An exciton in a polarizable monolayer

The Rytova–Keldysh attraction with screening length r₀ = 10 is v = ∫₀^∞ e^(−t) dt/√(r² + 100t²). In excitonic units the relative motion in the continuum plane has H = −½∇² + V, with V = −v. Enclose E, the second level with angular momentum m = 2.

Bounds are rounded outwards (lower ones down, upper ones up), and coefficients so as to lower each tangent and raise the parabola. Gaps and percentages come from the printed numbers.

On radial functions, with measure r dr, H = −½(d²/dr² + (1/r)d/dr) + 2/r² + V. Near 0, v ≈ 0.1 ln(11.23/r) + 0.01r, and far out v ≈ 1/r − 100/r³. Since V ≥ −1/r, the Coulomb level with one node, n = 7/2, gives E ≥ −1²/(2·3.5²) = −2/49. V is convex in 1/r, so it lies above its tangent at r = 17, −0.00963 − 0.6926/r. Hence E ≥ −0.00963 − 0.6926²/(2·3.5²) ≥ −0.02921. V is concave in r², so it lies below the parabola −0.04487 + 0.0000154r² that touches at r = 30. Its frequency is ω = √0.0000308, so E ≤ −0.04487 + 5ω ≤ −0.01712.

Some values, each from the unrounded v:
r | r·v | V | tangent | parabola
0.7 | 0.199 | −0.284 | −0.999 | −0.0449
2 | 0.379 | −0.190 | −0.356 | −0.0448
6 | 0.637 | −0.106 | −0.125 | −0.0443
10 | 0.755 | −0.0755 | −0.0789 | −0.0433
20 | 0.881 | −0.0441 | −0.0443 | −0.0387
40 | 0.955 | −0.0239 | −0.0269 | −0.0202
60 | 0.977 | −0.0163 | −0.0212 | 0.0106
100 | 0.991 | −0.00991 | −0.0166 | 0.109

Temple's E ≥ ⟨H⟩ − variance/(ρ − ⟨H⟩) needs a floor ρ under all but two levels of m = 2. The tangent at r = 26, with n = 9/2, gives −0.00442 − 0.8005²/(2·4.5²) ≥ −0.02025. That is used as ρ.

Lehmann's and Ritz's bounds from r² (1 + αr)exp(−αr), with a geometric sequence of α chosen afresh in each row. The moments (uncertified) are Ritz's, and the variance is that of the mixture with the highest Temple bound. Gaps are relative to the binding at the best upper bound.
functions | first α | ratio | ⟨r⟩ | ⟨v⟩ | variance | lower | upper | gap/binding | seconds, given the α
2 | 0.2 | 1.2 | 25.7 | 0.0421 | 1.9e-7 | −0.025836 | −0.025802 | 0.0013 | 0.009
3 | 0.2 | 1.3 | 25.1 | 0.0430 | 1.3e-7 | −0.025840 | −0.025817 | 8.9e-4 | 0.01
4 | 0.2 | 1.3 | 25.1 | 0.0430 | 3.6e-8 | −0.0258231 | −0.0258180 | 2.0e-4 | 0.01
6 | 0.2 | 1.2 | 25.0 | 0.0431 | 1.5e-8 | −0.0258216 | −0.0258195 | 8.1e-5 | 0.02
9 | 0.09 | 1.3 | 25.0 | 0.0431 | 4.9e-10 | −0.025819903 | −0.025819816 | 3.4e-6 | 0.02
13 | 0.09 | 1.3 | 25.0 | 0.0431 | 1.4e-11 | −0.0258198193 | −0.0258198168 | 9.7e-8 | 0.03

So −0.0258198193 ≤ E ≤ −0.0258198168. Half of the variance comes from r < 32 with two functions, and from r < 74 with 13. Relative to the binding energy, the earlier lower bounds fall short of the best upper one by 58% (Coulomb) and 13% (tangent). With reduced mass 0.2 and mean permittivity 1.5, the units are 0.397 nm and 2420 meV, and the binding is about 62.5 meV.

Some low levels:
m, level | tangent | parabola | lower | upper
0, 1 | −0.1605 | −0.1037 | −0.132341 | −0.132329
1, 1 | −0.075 | −0.0568 | −0.068593 | −0.068591
0, 2 | −0.075 | −0.0356 | −0.054856 | −0.054852
2, 1 | −0.04463 | −0.0356 | −0.042238 | −0.042237
1, 2 | −0.04463 | −0.0241 | −0.037011 | −0.037006
0, 3 | −0.04463 | −0.01712 | −0.031243 | −0.031238
So 2p lies at least 0.0137 below 2s, with which 1/r makes it degenerate. The first two s levels' upper bounds give binding energies in the ratio 2.4, against 9 for 1/r.